When does a star of 10 + 1 relativistic bosons with masses 1 and 10 collapse?

In the 3D continuum, H = Σ √(pᵢ² + mᵢ²) − GΣ mᵢmⱼ/rᵢⱼ, with ħ = c = 1. The bosons are 10 of mass 1 (A) and 1 of mass 10 (B). Bound G*, the coupling beyond which H has no lower bound.

Final and intermediate bounds are rounded outwards (lower ones down, upper ones up), with each t rounded up. Gaps come from the printed bounds.

1. Sharing out the pairs. By Kato's inequality, √(p² + m²) ≥ |p| ≥ 2/(πr) about any point. Split each pair's attraction between its two ends, and call a particle's total its load. Then H ≥ 0 if G times every load is at most 2/π. In units of G, the strengths total 45 for AA and 100 for AB.
Split evenly, each A carries (45 + 0.5·100)/10 = 9.5 and B carries (0.5·100) = 50. So G* ≥ 2/(π·50) ≥ 0.01273.
If A takes 0.87 of AB, each A carries (45 + 0.87·100)/10 = 13.2 and B carries (0.13·100) = 13. So G* ≥ 2/(π·13.2) ≥ 0.04822.

2. A collapsing state. √(p² + m²) ≤ |p| + m, and e^(−ar) has ⟨|p|⟩ = 8a/(3π). Clouds from e^(−ar) and e^(−br) have ⟨1/r₁₂⟩ = ab(a² + 3ab + b²)/(a + b)³, which is 5a/8 at a = b. Put A in e^(−3λr) and B in e^(−7λr). The kinetic energy is at most the rest mass plus 296λ/(3π). The attraction is Gλ times 45·5·3/8 + 100·3·7·(3² + 3·3·7 + 7²)/10³ ≥ 338.47. If that wins, ⟨H⟩ → −∞ as λ grows, so G* ≤ 296/(3π·338.47) ≤ 0.09279.

Result: 0.04822 ≤ G* ≤ 0.09279. Relative to the upper bound, 0.09279, the gaps are 86.3% (even split) and 48.0% (tuned split).

Below collapse, use √(p² + m²) ≥ t|p| + m√(1 − t²) with t ≥ πG·load/2, so that t|p| cancels each load. From above, ⟨√(p² + m²)⟩ ≤ √(⟨p²⟩ + m²). At G = 0.03, t = 0.623, 0.613 puts the lowest energy above 10·√(1 − 0.623²) + 10·√(1 − 0.613²) ≥ 15.723. Step 2's state at λ = 0.11 puts it below 10·√(0.33² + 1²) + √(0.77² + 10²) − 0.03·0.11·338.47 ≤ 19.444, against the rest mass 20.

Second case. The bosons are 10 of mass 3 (A) and 1 of mass 4 (B).

1. Sharing out the pairs. In units of G, the strengths total 405 for AA and 120 for AB.
Split evenly, each A carries (405 + 0.5·120)/10 = 46.5 and B carries (0.5·120) = 60. So G* ≥ 2/(π·60) ≥ 0.01061.
If A takes 0.6 of AB, each A carries (405 + 0.6·120)/10 = 47.7 and B carries (0.4·120) = 48. So G* ≥ 2/(π·48) ≥ 0.01326.

2. A collapsing state. Put A in e^(−4λr) and B in e^(−5λr). The kinetic energy is at most the rest mass plus 360λ/(3π). The attraction is Gλ times 405·5·4/8 + 120·4·5·(4² + 3·4·5 + 5²)/9³ ≥ 1345.0. If that wins, ⟨H⟩ → −∞ as λ grows, so G* ≤ 360/(3π·1345.0) ≤ 0.02840.

Result: 0.01326 ≤ G* ≤ 0.02840. Relative to the upper bound, 0.02840, the gaps are 62.6% (even split) and 53.3% (tuned split).

At G = 0.009, t = 0.675, 0.679 puts the lowest energy above 30·√(1 − 0.675²) + 4·√(1 − 0.679²) ≥ 25.07. Step 2's state at λ = 0.21 puts it below 10·√(0.84² + 3²) + √(1.05² + 4²) − 0.009·0.21·1345.0 ≤ 32.75, against the rest mass 34.

Third case. The bosons are 10 of mass 3 (A) and 1 of mass 10 (B).

1. Sharing out the pairs. In units of G, the strengths total 405 for AA and 300 for AB.
Split evenly, each A carries (405 + 0.5·300)/10 = 55.5 and B carries (0.5·300) = 150. So G* ≥ 2/(π·150) ≥ 0.00424.
If A takes 0.79 of AB, each A carries (405 + 0.79·300)/10 = 64.2 and B carries (0.21·300) = 63. So G* ≥ 2/(π·64.2) ≥ 0.00991.

2. A collapsing state. Put A in e^(−3λr) and B in e^(−5λr). The kinetic energy is at most the rest mass plus 280λ/(3π). The attraction is Gλ times 405·5·3/8 + 300·3·5·(3² + 3·3·5 + 5²)/8³ ≥ 1453.7. If that wins, ⟨H⟩ → −∞ as λ grows, so G* ≤ 280/(3π·1453.7) ≤ 0.02044.

Result: 0.00991 ≤ G* ≤ 0.02044. Relative to the upper bound, 0.02044, the gaps are 79.3% (even split) and 51.5% (tuned split).

At G = 0.007, t = 0.706, 0.693 puts the lowest energy above 30·√(1 − 0.706²) + 10·√(1 − 0.693²) ≥ 28.45. Step 2's state at λ = 0.33 puts it below 10·√(0.99² + 3²) + √(1.65² + 10²) − 0.007·0.33·1453.7 ≤ 38.37, against the rest mass 40.